A characteristic polynomial for the three-state quantum Potts model on an open chain of three sites

The bonds ⟨ij⟩ are 1–2, 2–3. Each site has one of three colours. A bond with equal colours has energy J, and each change of one site's colour has amplitude −h. Enclose the lowest eigenvalue E₀ for
  (a) J = −6; h = 1
  (b) J = 3; h = 2

Bounds are rounded outwards (lower ones down, upper ones up). Percentages come from the rounded numbers as printed.

(a) No off-diagonal element is positive, so by Perron–Frobenius some ground state is nonnegative and has every symmetry. Up to the site permutation (1 3), and renaming the colours, the amplitudes (with their weights) are ψ₁ on AAA (3), ψ₂ on AAB (12), ψ₃ on ABA (6), ψ₄ on ABC (6). The weight w counts the configurations that share an amplitude. H is symmetric for the squared norm Σ wψ², and ⟨H⟩ = Σ wψ(Hψ)/Σ wψ². On the amplitudes, H acts as
  (Hψ)₁ = −12ψ₁ − 4ψ₂ − 2ψ₃
  (Hψ)₂ = −ψ₁ − 8ψ₂ − ψ₃ − 2ψ₄
  (Hψ)₃ = −ψ₁ − 2ψ₂ − ψ₃ − 2ψ₄
  (Hψ)₄ = −4ψ₂ − 2ψ₃
The sums of the principal minors, size by size, are −12 − 8 − 1 = −21; 92 + 10 + 6 − 8 − 4 = 96; −60 + 96 + 48 + 24 = 108; −288. So q(x) = det(x − H) = x⁴ + 21x³ + 96x² − 108x − 288.

Expand about a whole number just below the spectrum: q(−14 + u) = u⁴ − 35u³ + 390u² − 1424u + 832. The roots u are real because H is Hermitian, and positive because the signs alternate. With cₖ the coefficient of uᵏ, Σ 1/u = −c₁/c₀ and Σ 1/u² = (c₁² − 2c₀c₂)/c₀², and each sum exceeds the term of the lowest root. Σ 1/u = 89/52 gives E₀ ≥ −13.4158 (Newton's step), and Σ 1/u² = (1424² − 2·832·390)/832² gives E₀ ≥ −14 + 832/√1378816 ≥ −13.2915. The quotient of the sums is a weighted mean of the roots, so E₀ ≤ −14 + 1424·832/1378816 ≤ −13.1407. The trial state ψ = (8, 2, 1, 1) has Hψ = (−106, −27, −15, −10) and ⟨H⟩ = (−2544 − 648 − 90 − 60)/(192 + 48 + 6 + 6) = −557/42 ≤ −13.2619.

Hence −13.2915 ≤ E₀ ≤ −13.2619, a gap of 2.3% of the trial energy's depth below the best unsymmetrized configuration (at −12). Numerically (uncertified) E₀ ≈ −13.2843, so the upper bound has 76% of the slack.

(b) Now
  (Hψ)₁ = 6ψ₁ − 8ψ₂ − 4ψ₃
  (Hψ)₂ = −2ψ₁ − ψ₂ − 2ψ₃ − 4ψ₄
  (Hψ)₃ = −2ψ₁ − 4ψ₂ − 2ψ₃ − 4ψ₄
  (Hψ)₄ = −8ψ₂ − 4ψ₃
The minors add to 6 − 1 − 2 = 3; −22 − 20 − 6 − 32 − 16 = −96; −60 − 192 − 96 − 48 = −396; −288. So q(x) = x⁴ − 3x³ − 96x² + 396x − 288.

Now q(−11 + u) = u⁴ − 47u³ + 729u² − 3905u + 2374. Σ 1/u = 3905/2374 gives E₀ ≥ −10.3921, and Σ 1/u² = (3905² − 2·2374·729)/2374² gives E₀ ≥ −11 + 2374/√11787733 ≥ −10.3086. Their quotient gives E₀ ≤ −11 + 3905·2374/11787733 ≤ −10.2135. The trial state ψ = (3, 4, 5, 5) has Hψ = (−34, −40, −52, −52) and ⟨H⟩ = (−306 − 1920 − 1560 − 1560)/(27 + 192 + 150 + 150) = −1782/173 ≤ −10.3005.

Hence −10.3086 ≤ E₀ ≤ −10.3005, a gap of 0.079% of the trial energy's depth below the best unsymmetrized configuration (at 0). Numerically E₀ ≈ −10.30615, so the upper bound has 70% of the slack.